Consistent marginals for the spin-½ Ising chain with a field along z, a Dzyaloshinskii–Moriya term and a three-spin term

Each site n ∈ ℤ has a spin Sₙ of length ½ (ħ = 1), and

H = Σₙ [−SˣₙSˣₙ₊₁ − 0.75 Sᶻₙ + 0.25 (SᶻₙSˣₙ₊₁ − SˣₙSᶻₙ₊₁) + 0.5 (SˣₙSᶻₙ₊₁Sˣₙ₊₂ + SʸₙSᶻₙ₊₁Sʸₙ₊₂)].

Bound the ground-state energy per site, e, by requiring a cluster's density matrix to look translation invariant.

Gaps and percentages come from the printed, rounded numbers, unless stated otherwise.

On S₁S₂S₃, sharing each term equally among its copies gives

K = −(1/2) (Sˣ₁Sˣ₂ + Sˣ₂Sˣ₃) − (1/4) (Sᶻ₁ + Sᶻ₂ + Sᶻ₃) + (1/8) (Sᶻ₁Sˣ₂ − Sˣ₁Sᶻ₂ + Sᶻ₂Sˣ₃ − Sˣ₂Sᶻ₃) + (1/2) (Sˣ₁Sᶻ₂Sˣ₃ + Sʸ₁Sᶻ₂Sʸ₃),

whose translates add up to H. The lowest of the 8 levels of K is −0.4700. So e ≥ −0.4700 (bounds are verified and rounded outwards). Averaged over translations, the true state has the same reduced density matrix (marginal) on S₁S₂ and S₂S₃, and minimizing ⟨K⟩ under that condition raises the bound to −0.4410. To see what matters, each row below requires one more operator to have the same mean on all its copies in the cluster. Each was picked for its gain and simplicity, from up to 13 tried at that step.

operator | copies' means in the previous optimal density matrix | e ≥ | part of the full gain so far
Sˣₙ | 0.15, 0.00, −0.15 | −0.4533 | 58%
Sᶻₙ | 0.404, 0.339, 0.404 | −0.4410 | 100%

The multipliers of these conditions add terms that cancel between translates. Rounded, they give the certificate

K′ = −0.5 Sˣ₁Sˣ₂ − 0.5 Sˣ₂Sˣ₃ − 0.1 Sᶻ₁ − 0.55 Sᶻ₂ − 0.1 Sᶻ₃ + 0.125 (Sᶻ₁Sˣ₂ − Sˣ₁Sᶻ₂) + 0.125 (Sᶻ₂Sˣ₃ − Sˣ₂Sᶻ₃) + 0.5 (Sˣ₁Sᶻ₂Sˣ₃ + Sʸ₁Sᶻ₂Sʸ₃) + 0.1 Sˣ₁ − 0.1 Sˣ₃.

The lowest of the 8 levels of K′ is −0.4414. So e ≥ −0.4414. The last row's −0.4410 uses the multipliers before rounding, in a separate certificate.

On S₁…S₄, equal shares give −0.4549, and equal marginals on S₁S₂S₃ and S₂S₃S₄ give −0.4272.

operator | copies' means in the previous optimal density matrix | e ≥ | part of the full gain so far | lost if only this row is dropped (from unrounded values)
Sˣₙ | 0.17, 0.07, −0.07, −0.17 | −0.4437 | 40% | 90%
Sᶻₙ | 0.434, 0.363, 0.363, 0.434 | −0.4322 | 82% | 59%
SʸₙSʸₙ₊₁ | −0.112, −0.057, −0.112 | −0.4275 | 99% | 17%

Rounded, the multipliers of these conditions give

K″ = −0.34 Sˣ₁Sˣ₂ − 0.32 Sˣ₂Sˣ₃ − 0.34 Sˣ₃Sˣ₄ − 0.04 Sᶻ₁ − 0.335 Sᶻ₂ − 0.335 Sᶻ₃ − 0.04 Sᶻ₄ + 0.08 (Sᶻ₁Sˣ₂ − Sˣ₁Sᶻ₂) + 0.09 (Sᶻ₂Sˣ₃ − Sˣ₂Sᶻ₃) + 0.08 (Sᶻ₃Sˣ₄ − Sˣ₃Sᶻ₄) + 0.25 (Sˣ₁Sᶻ₂Sˣ₃ + Sʸ₁Sᶻ₂Sʸ₃) + 0.25 (Sˣ₂Sᶻ₃Sˣ₄ + Sʸ₂Sᶻ₃Sʸ₄) + 0.06 Sˣ₁ − 0.06 Sˣ₄ − 0.08 Sʸ₁Sʸ₂ + 0.16 Sʸ₂Sʸ₃ − 0.08 Sʸ₃Sʸ₄.

The lowest of the 16 levels of K″ is −0.4284. So e ≥ −0.4284. The last row's −0.4275 uses the multipliers before rounding, and the full −0.4272 uses all the conditions, in separate certificates.

Matrix-product states of bond dimension χ give e ≤ −0.42381 (χ = 2) and −0.424655 (χ = 4 to 32). The best product state found has −0.375000, so the correlation energy is about 0.049655. The table's three lower bounds impose no condition, equal means for the terms of H, and equal marginals. The gap from the third to −0.424655 is given relative to the correlation energy.

cluster | states | no condition | terms of H | marginals | gap | time
S₁S₂S₃ | 8 | −0.4700 | −0.469 | −0.4410 | 33% | 0.04 s
S₁…S₄ | 16 | −0.4549 | −0.453 | −0.4272 | 5.1% | 0.03 s
S₁…S₅ | 32 | −0.447 | −0.4432 | −0.4267 | 4.1% | 0.05 s
S₁…S₆ | 64 | −0.442 | −0.439 | −0.42486 | 0.41% | 0.2 s
S₁…S₇ | 128 | −0.439 | −0.435 | −0.424736 | 0.16% | 3 s

Hence −0.424736 ≤ e ≤ −0.424655. The lower bound comes from the marginals on S₁…S₇, by a separate certificate that is not printed. On S₁…S₇, operators outside H close 99% of the gap left at −0.435.

uncertified mean (a selection) | optimum on 3 spins | on 7 | trial state
SˣₙSˣₙ₊₁ | 0.138 | 0.096 | 0.096
Sᶻₙ | 0.385 | 0.426 | 0.426
SᶻₙSˣₙ₊₁ − SˣₙSᶻₙ₊₁ | 0.000 | −0.0001 | −0.0001
SˣₙSᶻₙ₊₁Sˣₙ₊₂ + SʸₙSᶻₙ₊₁Sʸₙ₊₂ | −0.029 | −0.020 | −0.019

The optimum has entropy under 0.01 bits on S₁S₂S₃ but 0.52 on S₁S₂, a drop that no translation-invariant state can have. On S₁…S₇ the drop is 0.38 bits.

With coefficient g on O = SˣₙSᶻₙ₊₁Sˣₙ₊₂ + SʸₙSᶻₙ₊₁Sʸₙ₊₂, equal marginals within S₁…S₆ and freshly optimized trial states with χ ≤ 16 give:

g | e ≥ | e ≤ | product state | gap | ⟨O⟩ at the optimum | in the trial state
0.25 | −0.42087 | −0.42070 | −0.38102 | 0.43% | −0.011 | −0.013
0.5 | −0.42486 | −0.424655 | −0.375000 | 0.41% | −0.019 | −0.019
0.75 | −0.43070 | −0.43009 | −0.37500 | 1.1% | −0.029 | −0.025
1 | −0.4395 | −0.4374 | −0.3750 | 3.4% | −0.042 | −0.034
1.5 | −0.4695 | −0.4604 | −0.3791 | 11% | −0.080 | −0.059